Raising a lower bound with many small moment matrices: one B=N bond and one N–H σ bond of the molecule BH₄NO (SMILES BNO)

The molecule BH₄NO (SMILES BNO). Bond lengths in Å: B–N 1.36; N–H6 1.01. We keep 6 electrons in 6 atom-centred combinations of RHF/cc-pVDZ orbitals, and freeze the other 18. They are 1 = sp(B→N), 2 = sp(N→B), 3 = sp(N→H6), 4 = s(H6), 5 = p(B), 6 = p(N).

Let a_p and b_p remove an up and a down electron from orbital p, and E_pq = a_p†a_q + b_p†b_q. Then H = Σ h_pq E_pq + ½ Σ (pq|rs) (E_pq E_rs − δ_qr E_ps) is defined by these rounded integrals, with h_pq = h_qp and (pq|rs) = (qp|rs) = (rs|pq). Any others are set to zero. That can drop small repulsion integrals, apart from their mean field, which we add to h. With that and the rounding, this H is only a model of the active space. Energies are in millihartree.
h11 = −2212, h22 = −3758, h33 = −3706, h44 = −2370, h55 = −1868, h66 = −3340, h12 = −584, h13 = −135, h14 = −80, h23 = −126, h24 = −126, h34 = −419, h56 = −111
(11|11) = 592, (11|22) = 519, (11|33) = 389, (11|44) = 264, (11|55) = 480, (11|66) = 407, (22|22) = 1002, (22|33) = 723, (22|44) = 383, (22|55) = 378, (22|66) = 727, (33|33) = 967, (33|44) = 539, (33|55) = 300, (33|66) = 717, (44|44) = 786, (44|55) = 222, (44|66) = 411, (55|55) = 486, (55|66) = 323, (66|66) = 719
(12|12) = 18, (13|13) = 13, (15|15) = 58, (16|16) = 9, (23|23) = 53, (24|24) = 10, (25|25) = 2, (26|26) = 93, (34|34) = 19, (35|35) = 2, (36|36) = 77, (46|46) = 6, (56|56) = 6
(11|12) = 36, (11|13) = −26, (11|14) = −12, (11|23) = −7, (11|24) = 21, (11|34) = −6, (11|56) = 5, (22|12) = 17, (22|13) = 9, (22|14) = −10, (22|23) = −18, (22|24) = 54, (22|34) = −32, (22|56) = −6, (33|12) = −10, (33|13) = 53, (33|14) = −6, (33|23) = 19, (33|24) = 16, (33|34) = 3, (33|56) = −19, (44|13) = 29, (44|14) = −7, (44|23) = 15, (44|24) = −24, (44|34) = 34, (44|56) = −2, (55|12) = 13, (55|13) = −20, (55|14) = −9, (55|24) = 13, (55|34) = −3, (55|56) = −3, (66|12) = 4, (66|13) = 27, (66|14) = −5, (66|23) = 6, (66|24) = 27, (66|34) = −12, (66|56) = −11
(12|13) = −7, (12|34) = 2, (12|56) = 6, (13|56) = −3, (15|16) = 15, (15|25) = 2, (15|26) = 24, (15|35) = −6, (15|36) = 8, (15|45) = −2, (15|46) = 3, (16|25) = 2, (16|26) = 13, (16|35) = −2, (16|36) = 11, (16|46) = 3, (23|24) = −12, (23|34) = 6, (24|34) = −6, (25|26) = 2, (26|35) = −6, (26|36) = 43, (26|46) = 7, (34|56) = 2, (35|36) = −7, (36|46) = 5

E₀ is the lowest energy of this finite-basis H for 6 electrons with total spin 0. ⟨H⟩ is linear in the moments γ_pq = ⟨E_pq⟩ and Γ(pq|rs) = ⟨E_pq E_rs⟩ − δ_qr γ_ps, the spin-free one- and two-electron reduced density matrices (RDMs). As H is real, we can take the state to be real, with γ_pq = γ_qp and Γ(pq|rs) = Γ(rs|pq) = Γ(qp|sr). Minimizing ⟨H⟩ over all values of the moments that meet a chosen set of necessary conditions is a semidefinite program, and gives a lower bound (the variational 2-RDM method, or bootstrap).

Our operators are the excitations E_pq, the triplet excitations M_pq = √6 b_p†a_q, the singlet pairs S_pq = b_q a_p + b_p a_q, the triplet pairs T_pq = √6 a_q a_p, the hole pairs S† and T†, and c_p = √2 a_p and c†. The square roots only clear fractions. Averaging a state over all directions of its spin leaves γ and Γ unchanged, so we always do so, for trial states too. Then γ and Γ determine the averages of our operators' products. Normal ordering gives
⟨S_pq†S_rs⟩ = Γ(pr|qs) + Γ(ps|qr)
⟨T_pq†T_rs⟩ = Γ(pr|qs) − Γ(ps|qr)
For holes, add 2δ_pq w_rs + 2δ_rs w_pq − δ_ps w_rq − δ_rq w_ps to each Γ(pq|rs), where w = δ − γ.

The N-representability conditions that we impose are:
- Sum rules, two for the number of electrons and one for the total spin: Σ γ_pp = 6, Σ_r Γ(pq|rr) = 5γ_pq and Σ_r Γ(pr|rq) = −γ_pq.
- Box bounds: 0 ≤ γ_pp ≤ 2, 0 ≤ Γ(pp|qq) ≤ 4, and any other γ is within ±1 and Γ within ±2.
- ⟨A†A⟩ ≥ 0 for each single operator A above.
- The square O†O has ⟨O†O⟩ ≥ 0 for every real combination O of the operators in a chosen basis, so that their moment matrix ⟨A†B⟩ is positive semidefinite. It has a block for each type of operator, and the constant 1 counts as type E. Complete blocks give the P (S, T), Q (S†, T†) and G (E, M) conditions.

This H is small enough to diagonalize, so we do that first. To make a trial state, we take the main kets of the exact lowest state, and optimize and round their amplitudes. This trial state, which we don't normalize, gives an upper bound. In its kets, pq creates the singlet pair a_p†b_q† + a_q†b_p†, and pp creates a_p†b_p†.
ψ = 50|22 33 66⟩ + 48|22 34 66⟩ + 44|12 33 66⟩ + 39|12 34 66⟩ + 37|22 33 56⟩ + 33|22 34 56⟩ + 32|22 44 66⟩ + 30|11 33 66⟩ + 27|12 33 56⟩ + 25|11 34 66⟩ + 24|12 44 66⟩ + 22|12 34 56⟩ + 19|22 44 56⟩ + 14|11 33 56⟩ + 14|11 44 66⟩ + 14|22 33 55⟩ + 11|12 44 56⟩ + 10|11 34 56⟩ + 10|22 34 55⟩ + 8|12 33 55⟩ + 5|11 44 56⟩ + 5|12 34 55⟩ + 5|22 44 55⟩ + 3|11 33 55⟩ − 2|11 22 33⟩ − 2|11 23 56⟩ − 2|11 23 66⟩ + 2|11 34 55⟩ + 2|12 44 55⟩ + 2|13 22 56⟩ + 2|15 26 33⟩ + 2|15 26 34⟩ + 2|22 36 45⟩ − |11 22 34⟩ − |11 24 56⟩ − |11 24 66⟩ − |12 33 44⟩ + |12 36 45⟩ + |13 22 55⟩ + |13 22 66⟩ − |13 44 66⟩ + |14 22 56⟩ + |15 26 44⟩ − |23 44 66⟩ − |33 44 66⟩
Its energy is U ≈ −12895.542, and its correlation energy, counted from the determinant of its most occupied natural orbitals, is 49. The orbitals hold 0.65, 1.35, 1.26, 0.74, 0.44 and 1.56 electrons. By the gap we mean U minus the lower bound, and by a gain or loss a rise or fall of the lower bound. We also solve with complete blocks beforehand, and use that bound and E₀ to judge our progress and decide when to stop.

We start with these operators in the basis:
Complete blocks: E, M, T
The bound is then −12907.87.

Small matrices are cheaper than large ones, so instead of enlarging that basis we now choose small sets of operators of one type, and require each set's own moment matrix to be positive semidefinite. Sets may overlap. A step can start a new set, extend one, or merge two, and its cost is the number of new entries below the diagonal. At each step we look for moves that would rule out the current minimizer, and shortlist them by cheap estimates that use ψ. We try each candidate by solving again, and keep the one that gains most for its cost. Those that we show or work through are picked afterwards: the best of each sort of move, and a random sample of the others. Choices are made before rounding, and ties or very near ties are broken arbitrarily. Gains, losses and computed bounds follow from the rounded gaps, so a very small gain or loss shows as zero. Moments, matrix entries, weights and other diagnostics are each rounded from unrounded values, so they can disagree in the last digits, or show as zero when small. Numbers are computed in floating point unless they are called proved. Proved bounds are rounded outwards, and the windows between them come from the printed numbers, as do percentages. By the minimizer we mean the optimal moments, taken near their analytic centre if they aren't unique.

Step 1, showing only what we keep:
step | gap | choice | cost | gain
1 | 12.33 | start {S33†, S34†, S66†} | 3 | 1.80

Step 2. The gap is 10.53. We try 15 candidates, and show 5.
The off-diagonal moments that lower the minimizer's energy most, relative to ψ, are γ13 = 0.041 (0.027 in ψ; coefficient −270 in ⟨H⟩, counting every term with this moment), Γ(23|23) = −0.06 (0.00 in ψ; coefficient 53 in ⟨H⟩) and Γ(26|26) = −0.033 (−0.006 in ψ; coefficient 93 in ⟨H⟩).
candidate | a violated O | ⟨O†O⟩ | in ψ | cost | gain
add S22† to {S33†, S34†, S66†} | S33† + 0.5 S34† + 0.5 S66† + 0.4 S22† | −0.046 | 0.081 | 3 | 1.22
add S23† to {S33†, S34†, S66†} | S33† + 0.56 S34† + 0.26 S66† − 0.03 S23† | −0.00022 | 0.010 | 3 | 0.01
add S55† to {S33†, S34†, S66†} | S66† + 0.7 S33† + 0.35 S34† − 0.15 S55† | −0.0088 | 0.015 | 3 | 0.10
start {S12†, S22†, S33†} | S22† + 0.5 S12† + 0.3 S33† | −0.023 | 0.047 | 3 | 1.04
start {S22†, S33†, S34†} | S33† + 0.6 S34† + 0.3 S22† | −0.020 | 0.034 | 3 | 0.52
We add S22† to {S33†, S34†, S66†}.

The dual solution is a certificate: it writes ⟨H⟩ as the bound plus nonnegative terms, such as weighted squares. A term's slack is its value in ψ, so the slacks add up to the gap and show where the bound, or ψ, falls short. In a tight certificate, an operator's square can therefore have a large weight only if the operator nearly annihilates ψ. A certificate's split into squares isn't unique, so squares that we quote in different places can come from different splits.

Step 3. The gap is 9.31. We try 17 candidates, and show 6.
Terms with most slack, taking at most one from each block: the square of E33 + 0.52 E22 + 0.52 E24 − 2.33 + … with weight 168 has 1.1; the square of S33† + 0.56 S34† + 0.25 S66† + 0.13 S22† with weight 70 has 1.0; the square of M33 − 0.78 M11 + 0.57 M24 + 0.47 M14 + … with weight 33 has 0.7.
The minimizer has Γ(23|23) = −0.034 (−0.002 in ψ; coefficient 53 in ⟨H⟩) and Γ(22|22) = 0.859 (0.866 in ψ). For A = S22†, B = S12† and C = S33†,
⟨A†A⟩ = 4 − 4γ22 + 2Γ(22|22) = 0.315
⟨A†B⟩ = −2γ12 + 2Γ(12|22) = −0.554, ⟨B†B⟩ = 2 − γ11 − γ22 + Γ(11|22) + Γ(12|21) = 0.980
⟨A†C⟩ = 2Γ(23|23) = −0.069, ⟨B†C⟩ = 2Γ(13|23) = −0.023, ⟨C†C⟩ = 4 − 4γ33 + 2Γ(33|33) = 0.39
So O = A + 0.6B + 0.2C has ⟨O†O⟩ = −0.015, against 0.020 in ψ.
candidate | a violated O | ⟨O†O⟩ | in ψ | cost | gain
add S12† to {S22†, S33†, S34†, S66†} | S22† + 0.5 S12† + 0.5 S66† + 0.3 S33† | −0.042 | 0.061 | 4 | 1.20
add S24† to {S22†, S33†, S34†, S66†} | S33† + 0.56 S34† + 0.3 S66† + 0.13 S22† + 0.05 S24† | −0.0011 | 0.017 | 4 | 0.07
add S44† to {S22†, S33†, S34†, S66†} | S34† + 0.9 S33† + 0.46 S44† + 0.3 S66† + 0.1 S22† | −0.0050 | 0.014 | 4 | 0.22
start {S22, S34, S44} | S44 − 0.6 S34 + 0.1 S22 | −0.0077 | 0.020 | 3 | 0.18
start {S34, S44, S55} | S44 − 0.6 S34 + 0.5 S55 | −0.016 | 0.020 | 3 | 0.11
start {S12†, S22†, S33†} | S22† + 0.6 S12† + 0.2 S33† | −0.015 | 0.020 | 3 | 0.49
We add S12† to {S22†, S33†, S34†, S66†}.

Step 4. The gap is 8.11. We try 16 candidates, and show 6.
The minimizer has Γ(45|45) = −0.022 (−0.001 in ψ; coefficient 0 in ⟨H⟩), Γ(33|44) = 0.547, Γ(34|43) = 0.544, Γ(34|44) = 0.323, Γ(35|45) = 0.000, Γ(44|44) = 0.192 and Γ(55|55) = 0.037. For O = S44 − 0.6 S34 + 0.5 S55,
⟨O†O⟩ = 2Γ(44|44) + 0.36[Γ(33|44) + Γ(34|43)] + 0.5Γ(55|55) − 2.4Γ(34|44) + 2Γ(45|45) − 1.2Γ(35|45) = 0.384 + 0.393 + 0.019 − 0.775 − 0.044 + 0.000 = −0.023, against 0.020 in ψ.
candidate | a violated O | ⟨O†O⟩ | in ψ | cost | gain
add S11† to {S12†, S22†, S33†, S34†, S66†} | S12† + 0.8 S22† + 0.4 S11† + 0.1 S33† | −0.0080 | 0.0034 | 5 | 0.49
add S13† to {S12†, S22†, S33†, S34†, S66†} | S33† + 0.56 S34† + 0.3 S66† + 0.1 S22† + 0.05 S13† | −0.0013 | 0.015 | 5 | 0.09
add S55† to {S12†, S22†, S33†, S34†, S66†} | S66† + 0.7 S33† + 0.3 S34† − 0.16 S55† + 0.1 S22† | −0.011 | 0.025 | 5 | 0.22
add S56† to {S12†, S22†, S33†, S34†, S66†} | S66† + 0.3 S56† + 0.2 S33† + 0.1 S22† | −0.014 | 0.017 | 5 | 0.48
start {S34, S44, S55} | S44 − 0.6 S34 + 0.5 S55 | −0.023 | 0.020 | 3 | 0.18
start {S33†, S56†, S66†} | S66† + 0.3 S56† + 0.2 S33† | −0.0075 | 0.017 | 3 | 0.06
We add S11† to {S12†, S22†, S33†, S34†, S66†}.

Step 5. The gap is 7.62. We try 13 candidates, and show 8.
Slack in each block or other part of the certificate, leaving out any that rounds to zero: E 4.3, M 1.9, S† 1.1, T 0.3.
The minimizer has Γ(55|56) = 0.1251 (0.118 in ψ; coefficient −6 in ⟨H⟩), Γ(55|55) = 0.0357, Γ(55|66) = 0.412 and Γ(56|65) = 0.408. For O = S55 − 0.3 S56,
⟨O†O⟩ = 2Γ(55|55) + 0.09[Γ(55|66) + Γ(56|65)] − 1.2Γ(55|56) = 0.0714 + 0.0738 − 0.1501 = −0.0049, against 0.0026 in ψ.
candidate | a violated O | ⟨O†O⟩ | in ψ | cost | gain
add S13† to {S11†, S12†, S22†, S33†, S34†, S66†} | S33† + 0.57 S34† + 0.3 S66† + 0.1 S22† + 0.06 S13† | −0.0015 | 0.014 | 6 | 0.14
add S14† to {S11†, S12†, S22†, S33†, S34†, S66†} | S33† + 0.57 S34† + 0.3 S66† + 0.1 S22† − 0.04 S14† | −0.0011 | 0.014 | 6 | 0.12
add S44† to {S11†, S12†, S22†, S33†, S34†, S66†} | S12† + 0.7 S22† + 0.7 S34† + 0.7 S44† + 0.5 S11† | −0.015 | 0.025 | 6 | 0.30
add S55† to {S11†, S12†, S22†, S33†, S34†, S66†} | S66† + 0.9 S33† + 0.44 S34† + 0.2 S22† − 0.15 S55† | −0.011 | 0.030 | 6 | 0.11
add S56† to {S11†, S12†, S22†, S33†, S34†, S66†} | S66† + 0.3 S56† + 0.2 S33† + 0.1 S22† | −0.010 | 0.017 | 6 | 0.34
start {S55, S56} | S55 − 0.3 S56 | −0.0049 | 0.0026 | 1 | 0.07
start {S44†, S56†, S66†} | S66† + 0.3 S56† + 0.1 S44† | −0.0036 | 0.016 | 3 | 0.01
start {T13†, T34†, T56†} | T34† − 0.3 T56† − 0.06 T13† | −0.000087 | 0.0027 | 3 | 0.00
We start {S55, S56}.

Step 6. The gap is 7.55. We try 18 candidates, and show 5.
candidate | a violated O | ⟨O†O⟩ | in ψ | cost | gain
add S66 to {S55, S56} | S55 − 0.63 S56 + 0.2 S66 | −0.0035 | 0.00063 | 2 | 0.05
add S55† to {S11†, S12†, S22†, S33†, S34†, S66†} | S66† + 0.9 S33† + 0.42 S34† − 0.15 S55† + 0.1 S22† | −0.0094 | 0.027 | 6 | 0.09
add S56† to {S11†, S12†, S22†, S33†, S34†, S66†} | S66† + 0.3 S56† + 0.2 S33† + 0.1 S22† | −0.011 | 0.017 | 6 | 0.34
start {S11, S12, S55} | S11 − 0.6 S12 + 0.4 S55 | −0.0035 | 0.015 | 3 | 0.01
start {S34, S44, S55} | S44 − 0.6 S34 + 0.5 S55 | −0.018 | 0.020 | 3 | 0.13
We add S56† to {S11†, S12†, S22†, S33†, S34†, S66†}.

Step 7. The gap is 7.21. We try 18 candidates, and show 6.
Off the diagonal, the energy is lowered most by γ13 = 0.041 (0.027 in ψ; coefficient −270 in ⟨H⟩), Γ(36|36) = −0.023 (−0.003 in ψ; coefficient 77 in ⟨H⟩) and Γ(22|24) = −0.019 (−0.005 in ψ; coefficient 108 in ⟨H⟩).
candidate | a violated O | ⟨O†O⟩ | in ψ | cost | gain
add S14 to {S55, S56} | S55 − 0.3 S56 + 0.04 S14 | −0.00035 | 0.0030 | 2 | 0.01
add S24 to {S55, S56} | S55 − 0.3 S56 + 0.04 S24 | −0.0010 | 0.0034 | 2 | 0.02
add S33 to {S55, S56} | S55 − 0.3 S56 + 0.05 S33 | −0.0037 | 0.0062 | 2 | 0.08
add S44 to {S55, S56} | S55 − 0.3 S56 + 0.1 S44 | −0.0056 | 0.0065 | 2 | 0.11
add S44† to {S11†, S12†, S22†, S33†, S34†, S56†, S66†} | S12† + 0.8 S22† + 0.7 S34† + 0.7 S44† + 0.4 S11† | −0.023 | 0.018 | 7 | 0.31
start {S34, S44, S55} | S44 − 0.6 S34 + 0.4 S55 | −0.015 | 0.014 | 3 | 0.10
We add S44 to {S55, S56}.

Step 8. The gap is 7.10. We try 18 candidates, and show 6.
The minimizer has Γ(14|14) = −0.0269 (−0.001 in ψ; coefficient 0 in ⟨H⟩), Γ(44|44) = 0.1919 (0.1946 in ψ), Γ(11|11) = 0.17, Γ(13|14) = −0.007, Γ(33|44) = 0.546, Γ(34|43) = 0.544 and Γ(34|44) = 0.3225. For O = S44 − 0.6 S34 + 0.1 S11,
⟨O†O⟩ = 2Γ(44|44) + 0.36[Γ(33|44) + Γ(34|43)] + 0.02Γ(11|11) − 2.4Γ(34|44) + 0.4Γ(14|14) − 0.24Γ(13|14) = 0.3838 + 0.3924 + 0.0034 − 0.7740 − 0.0108 + 0.0017 = −0.0035, against 0.0069 in ψ.
candidate | a violated O | ⟨O†O⟩ | in ψ | cost | gain
add S11 to {S44, S55, S56} | S55 − 0.3 S56 + 0.1 S44 + 0.07 S11 | −0.0014 | 0.0081 | 3 | 0.04
add S13 to {S44, S55, S56} | S55 − 0.3 S56 + 0.07 S44 + 0.06 S13 | −0.0016 | 0.0063 | 3 | 0.03
add S23 to {S44, S55, S56} | S55 − 0.3 S56 + 0.07 S44 + 0.02 S23 | −0.00042 | 0.0048 | 3 | 0.01
add S24† to {S11†, S12†, S22†, S33†, S34†, S56†, S66†} | S33† + 0.8 S66† + 0.54 S34† + 0.2 S56† + 0.16 S22† + 0.07 S24† | −0.0018 | 0.016 | 7 | 0.12
add S44† to {S11†, S12†, S22†, S33†, S34†, S56†, S66†} | S12† + 0.8 S22† + 0.7 S34† + 0.7 S44† + 0.4 S11† | −0.023 | 0.018 | 7 | 0.29
start {S11, S34, S44} | S44 − 0.6 S34 + 0.1 S11 | −0.0035 | 0.0069 | 3 | 0.04
We add S44† to {S11†, S12†, S22†, S33†, S34†, S56†, S66†}.

Step 9. The gap is 6.81. We try 18 candidates, and show 7.
Terms with most slack: the square of E33 + 0.58 E44 − 0.38 E32 − 2.09 + … with weight 361 has 0.8; the square of S12† + 0.97 S22† + 0.63 S33† + 0.6 S66† + … with weight 38 has 0.7.
The minimizer has Γ(45|45) = −0.0184 (−0.001 in ψ; coefficient 0 in ⟨H⟩), Γ(33|44) = 0.546, Γ(34|43) = 0.544, Γ(34|44) = 0.3225, Γ(35|45) = −0.005, Γ(44|44) = 0.1919 and Γ(55|55) = 0.038. For O = S44 − 0.6 S34 + 0.4 S55,
⟨O†O⟩ = 2Γ(44|44) + 0.36[Γ(33|44) + Γ(34|43)] + 0.32Γ(55|55) − 2.4Γ(34|44) + 1.6Γ(45|45) − 0.96Γ(35|45) = 0.3838 + 0.3924 + 0.0122 − 0.7740 − 0.0294 + 0.0048 = −0.0102, against 0.014 in ψ.
candidate | a violated O | ⟨O†O⟩ | in ψ | cost | gain
add S24 to {S44, S55, S56} | S55 − 0.3 S56 + 0.07 S44 + 0.04 S24 | −0.00092 | 0.0054 | 3 | 0.02
add S33 to {S44, S55, S56} | S55 + 0.45 S44 − 0.3 S56 − 0.2 S33 | −0.0015 | 0.0062 | 3 | 0.01
add S34 to {S44, S55, S56} | S44 − 0.6 S34 + 0.4 S55 | −0.010 | 0.014 | 3 | 0.09
add S66 to {S44, S55, S56} | S55 − 0.65 S56 + 0.2 S66 + 0.08 S44 | −0.0037 | 0.0034 | 3 | 0.07
add S13† to {S11†, S12†, S22†, S33†, S34†, S44†, S56†, S66†} | S12† + 0.85 S22† + 0.4 S11† + 0.12 S33† + 0.1 S66† + 0.05 S13† | −0.00089 | 0.0075 | 8 | 0.06
add S23† to {S11†, S12†, S22†, S33†, S34†, S44†, S56†, S66†} | S12† + 0.84 S22† + 0.4 S11† − 0.1 S23† + 0.1 S33† | −0.0011 | 0.0059 | 8 | 0.06
start {S34, S44, S55} | S44 − 0.6 S34 + 0.4 S55 | −0.010 | 0.014 | 3 | 0.08
We add S34 to {S44, S55, S56}.

Step 10. The gap is 6.72. We try 18 candidates, and show 8.
The minimizer has Γ(35|46) = 0.019 (0.002 in ψ; coefficient 0 in ⟨H⟩) and γ55 = 0.450 (0.439 in ψ). For A = T34†, B = T56† and C = T24†,
⟨A†A⟩ = 6 − 3γ33 − 3γ44 + Γ(33|44) − Γ(34|43) = 0.0053
⟨A†B⟩ = Γ(35|46) − Γ(36|45) = 0.0032, ⟨B†B⟩ = 6 − 3γ55 − 3γ66 + Γ(55|66) − Γ(56|65) = 0.0047
⟨A†C⟩ = −3γ23 + Γ(23|44) − Γ(24|43) = 0.080, ⟨B†C⟩ = Γ(25|46) − Γ(26|45) = 0.004, ⟨C†C⟩ = 6 − 3γ22 − 3γ44 + Γ(22|44) − Γ(24|42) = 1.25
So O = A − 0.5B − 0.06C has ⟨O†O⟩ = −0.0016, against 0.0037 in ψ.
candidate | a violated O | ⟨O†O⟩ | in ψ | cost | gain
add S11 to {S34, S44, S55, S56} | S44 − 0.6 S34 + 0.2 S11 + 0.2 S55 | −0.0074 | 0.018 | 4 | 0.25
add S23 to {S34, S44, S55, S56} | S44 − 0.6 S34 + 0.06 S56 − 0.03 S23 | −0.00083 | 0.0061 | 4 | 0.02
add S13† to {S11†, S12†, S22†, S33†, S34†, S44†, S56†, S66†} | S12† + 0.86 S22† + 0.38 S11† + 0.1 S33† + 0.07 S66† + 0.05 S13† | −0.00083 | 0.0047 | 8 | 0.04
add S24† to {S11†, S12†, S22†, S33†, S34†, S44†, S56†, S66†} | S12† + 0.88 S22† + 0.38 S11† + 0.1 S33† + 0.08 S66† + 0.05 S24† | −0.00092 | 0.0051 | 8 | 0.05
add S55† to {S11†, S12†, S22†, S33†, S34†, S44†, S56†, S66†} | S34† + 0.7 S33† + 0.54 S56† + 0.5 S44† + 0.35 S55† + 0.04 S11† | −0.0071 | 0.013 | 8 | 0.14
start {S11, S34, S44} | S44 − 0.6 S34 + 0.1 S11 | −0.0029 | 0.0069 | 3 | 0.06
start {S16†, S36†, S46†} | S36† + 0.6 S46† + 0.08 S16† | −0.0017 | 0.0059 | 3 | 0.01
start {T24†, T34†, T56†} | T34† − 0.5 T56† − 0.06 T24† | −0.0016 | 0.0037 | 3 | 0.02
We add S11 to {S34, S44, S55, S56}.

Step 11. The gap is 6.47. We try 18 candidates, and show 7.
The minimizer has Γ(35|46) = 0.017 (0.002 in ψ; coefficient 0 in ⟨H⟩) and γ55 = 0.450 (0.439 in ψ). For A = T34†, B = T56† and C = T14†,
⟨A†A⟩ = 6 − 3γ33 − 3γ44 + Γ(33|44) − Γ(34|43) = 0.0050
⟨A†B⟩ = Γ(35|46) − Γ(36|45) = 0.0027, ⟨B†B⟩ = 6 − 3γ55 − 3γ66 + Γ(55|66) − Γ(56|65) = 0.004
⟨A†C⟩ = −3γ13 + Γ(13|44) − Γ(14|43) = −0.116, ⟨B†C⟩ = Γ(15|46) − Γ(16|45) = 0.001, ⟨C†C⟩ = 6 − 3γ11 − 3γ44 + Γ(11|44) − Γ(14|41) = 2.53
So O = A − 0.5B + 0.05C has ⟨O†O⟩ = −0.0020, against 0.0036 in ψ.
candidate | a violated O | ⟨O†O⟩ | in ψ | cost | gain
add S12 to {S11, S34, S44, S55, S56} | S55 + 0.8 S11 − 0.5 S12 − 0.25 S56 | −0.013 | 0.0079 | 5 | 0.25
add S13 to {S11, S34, S44, S55, S56} | S55 − 0.6 S44 + 0.4 S34 − 0.33 S56 + 0.08 S13 | −0.0023 | 0.0086 | 5 | 0.07
add S22 to {S11, S34, S44, S55, S56} | S44 − 0.6 S34 + 0.4 S11 + 0.2 S55 − 0.13 S22 | −0.0022 | 0.012 | 5 | 0.05
add S23 to {S11, S34, S44, S55, S56} | S44 − 0.6 S34 + 0.1 S11 + 0.05 S56 − 0.04 S23 | −0.0015 | 0.0078 | 5 | 0.07
add S33 to {S11, S34, S44, S55, S56} | S34 − 0.8 S44 − 0.5 S33 − 0.23 S55 − 0.14 S11 | −0.0051 | 0.012 | 5 | 0.18
add S14† to {S11†, S12†, S22†, S33†, S34†, S44†, S56†, S66†} | S12† + 0.85 S22† + 0.38 S11† + 0.1 S33† − 0.04 S14† | −0.00088 | 0.0044 | 8 | 0.03
start {T14†, T34†, T56†} | T34† − 0.5 T56† + 0.05 T14† | −0.0020 | 0.0036 | 3 | 0.03
We add S12 to {S11, S34, S44, S55, S56}.

We stop here, because the gap meets our target of 6.31. We did try 17 more candidates, which would have gained up to 0.25, but we leave them out. We end with 2 sets and 43 entries, for which the bound is −12901.76 and the gap is 6.22:
set | loss if removed
S11, S12, S34, S44, S55, S56 | 0.76
S11†, S12†, S22†, S33†, S34†, S44†, S56†, S66† | 2.94

Completing every block, which gives all of P, Q and G, would leave a gap of 5.10. Adding the T1 and T2 conditions as well, ⟨O†O + OO†⟩ ≥ 0 for every cubic O, would leave 2.323.

The sum-of-squares certificate for the conditions that we chose, rounded to rational numbers and verified in exact arithmetic, proves E₀ ≥ −12901.77. These are some of its main squares:
weight | operator | slack
613 | E33 + 0.39 E44 + 0.36 E66 − 2.18 + … | 0.5
298 | E22 − 0.65 E21 + 0.43 E66 − 1.45 + … | 0.4
284 | E44 + 0.59 E34 − 0.3 E43 − 1.01 + … | 0.3
126 | E26 + 0.57 E15 + 0.35 E36 + 0.35 E16 + … | 0.3
85 | M33 − 0.63 M34 + 0.38 M43 − 0.27 M65 + … | 0.3
52 | M21 − 0.63 M22 + 0.5 M65 + 0.46 M11 + … | 0.1
The sum E33 + E44 counts the electrons in sp(N→H6) and s(H6) together, and that number fluctuates much less than its parts: its variance is 0.0019 in ψ, against 0.39 for E44 alone.
The operator E22 − 1.4 E21 takes an electron from the antibonding combination of sp(N→B) and sp(B→N), φ2 − 1.4φ1 (where φ_p is orbital p), which holds only 0.016 electrons. So its square averages to only 0.059 in ψ, against 2.2 for E22 alone.
To see why E44 and the constant go together, note that E44|12 34 66⟩ = |12 34 66⟩. So this ket of ψ is annihilated by E44 − 1. Its square averages to 0.46 in ψ, against 0.93 for E44 alone.

With the trial state, we have proved −12901.77 ≤ E₀ ≤ −12895.54, a window of 6.23, or 13% of ψ's correlation energy. Our earlier diagonalization gave E₀ ≈ −12897.78, so the lower bound is off by 3.99 and the upper by 2.24.